Free energy of a spin-1/2 Heisenberg cluster on an open chain of 11

Quantum spins a, b, c, d, e, f, g, h, i, j, k of size 1/2 have H = ΣJ S·S′ = a·b + c·d + e·f + g·h + i·j − (b·c + d·e + f·g + h·i + j·k). With ħ and Boltzmann's constant 1, bound F = −T ln Z at T = 1/2.

Bounds are rounded outwards (lower ones down, upper ones up), and the gaps between them come from the printed numbers.

There are 2¹¹ = 2048 states. With X = S(S + 1) = 3/4, the means mₙ of Hⁿ over them are m₁ = 0, m₂ = ΣJ²XX′/3 = (5×(3/4)² + 5×(3/4)²)/3 = 15/8 and, with no triangles, m₃ = −ΣJ³XX′/6 = −(5×(3/4)² − 5×(3/4)²)/6 = 0. Exact integer traces give the next ones as 303/32, 0, 1155/16, 0.

Adding angular momenta, a·b ≥ −3/4, −b·c ≥ −1/4, c·d ≥ −3/4, −d·e ≥ −1/4, e·f ≥ −3/4, −f·g ≥ −1/4, g·h ≥ −3/4, −h·i ≥ −1/4, i·j ≥ −3/4 and −j·k ≥ −1/4, so H ≥ −5. Likewise a·b ≤ 1/4, −b·c ≤ 3/4, c·d ≤ 1/4, −d·e ≤ 3/4, e·f ≤ 1/4, −f·g ≤ 3/4, g·h ≤ 1/4, −h·i ≤ 3/4, i·j ≤ 1/4 and −j·k ≤ 3/4, so H ≤ 5.

Z/2048 is the mean over the spectrum of φ(x) = exp(−2x), whose derivatives alternate in sign. A Gauss, Radau or Lobatto rule replaces the spectrum by a few weighted nodes with the same first K moments. It fixes none, one or both of those two ends as nodes, and the others are the roots of an orthogonal polynomial. By Hermite's remainder it overestimates Z if it has a node at −5, and otherwise underestimates it.
K = 2: Radau gives (3/43) φ(−5) + (40/43) φ(3/8) ≈ 1537 + 0.4, so F ≥ −7.482.
   Radau gives (40/43) φ(−3/8) + (3/43) φ(5) ≈ 1.969 + 3×10⁻⁶, so F ≤ −4.151.
K = 3: Lobatto gives (3/80) φ(−5) + (37/40) φ(0) + (3/80) φ(5) ≈ 826.0 + 0.9 + 2×10⁻⁶, so F ≥ −7.172.
   Gauss, from the roots of 8x² − 15, gives 0.5000 φ(−√30/4) + 0.5000 φ(√30/4) ≈ 7.733 + 0.032, so F ≤ −4.837.
K = 4: Radau, from the roots of 740x² − 508x − 1197, gives 0.009600 φ(−5) + 0.6060 φ(−0.9741) + 0.3844 φ(1.661) ≈ 211.5 + 4.3 + 0.01, so F ≥ −6.500.
   Radau, from the roots of 740x² + 508x − 1197, gives 0.384391 φ(−1.66058) + 0.6060 φ(0.9741) + 0.009600 φ(5) ≈ 10.64 + 0.09 + 4×10⁻⁷, so F ≤ −4.998.
K = 5: Lobatto, from the roots of 740x² − 1197, gives 0.005505 φ(−5) + 0.4945 φ(−3√24605/370) + 0.4945 φ(3√24605/370) + 0.005505 φ(5) ≈ 121.3 + 6.3 + 0.04 + 2×10⁻⁷, so F ≥ −6.237.
   Gauss, from the roots of 20x³ − 101x, gives 0.18564 φ(−√505/10) + (127/202) φ(0) + 0.1856 φ(√505/10) ≈ 16.62 + 0.63 + 0.002, so F ≤ −5.236.
K = 6: Radau, from the roots of x³ − 0.9490x² − 4.398x + 1.535, gives 0.0019514 φ(−5) + 0.2758 φ(−1.860) + 0.5906 φ(0.3335) + 0.1316 φ(2.475) ≈ 42.98 + 11.38 + 0.30 + 0.0009, so F ≥ −5.813.
   Radau, from the roots of x³ + 0.949041x² − 4.39850x − 1.53514, gives 0.13162 φ(−2.4754) + 0.5906 φ(−0.3335) + 0.2758 φ(1.860) + 0.001951 φ(5) ≈ 18.596 + 1.151 + 0.007 + 9×10⁻⁸, so F ≤ −5.303.

Twenty traces took 3 s. Gaps are relative to −T ln 2048 − F, which is 1.62 at the last row's midpoint, and some odd K are skipped.
K | F ≥ | F ≤ | gap
6 | −5.813 | −5.303 | 31%
7 | −5.662 | −5.379 | 17%
8 | −5.511 | −5.401 | 6.8%
9 | −5.471 | −5.421 | 3.1%
10 | −5.443 | −5.426 | 1.0%
12 | −5.4328 | −5.4309 | 0.12%
14 | −5.43164 | −5.43147 | 0.010%
16 | −5.4315357 | −5.4315264 | 0.00057%
18 | −5.43152979 | −5.43152943 | 2.2×10⁻⁵%
For the lower bound at K = 6, the floor −4.17 from a certified diagonalization gives −5.604.

Lieb's coherent-state bounds put Z/2048 between those of classical spins of lengths S and S + 1. On this tree they are products of sinh(u)/u over bonds, where u is |J|/T times the two lengths. The shorter spins have u = 1/2 (×10) and the longer ones 9/2 (×10), so −15.33 ≤ F ≤ −4.01.

The susceptibility has χT = tr M²e^(−H/T)/Z, with M = ΣSᶻ. The same rules bound that trace, on the spectrum weighted by M², and it is divided by the opposite bound on Z. The mean of M² over all states is ΣX/3 = 11/4, that of M²H is (2/9)ΣJXX′ = 0, and higher powers of H give 127/32, 0, 1989/128, 0. With K = 12:
T | F ≥ | F ≤ | χT ≥ | χT ≤
2 | −15.713 | −15.712 | 2.608 | 2.609
1 | −8.522 | −8.521 | 2.255 | 2.256
1/2 | −5.433 | −5.430 | 1.426 | 1.435
1/4 | −4.58 | −4.40 | 0.28 | 1.14
1/8 | −4.75 | −4.07 | 0.0005 | no useful bound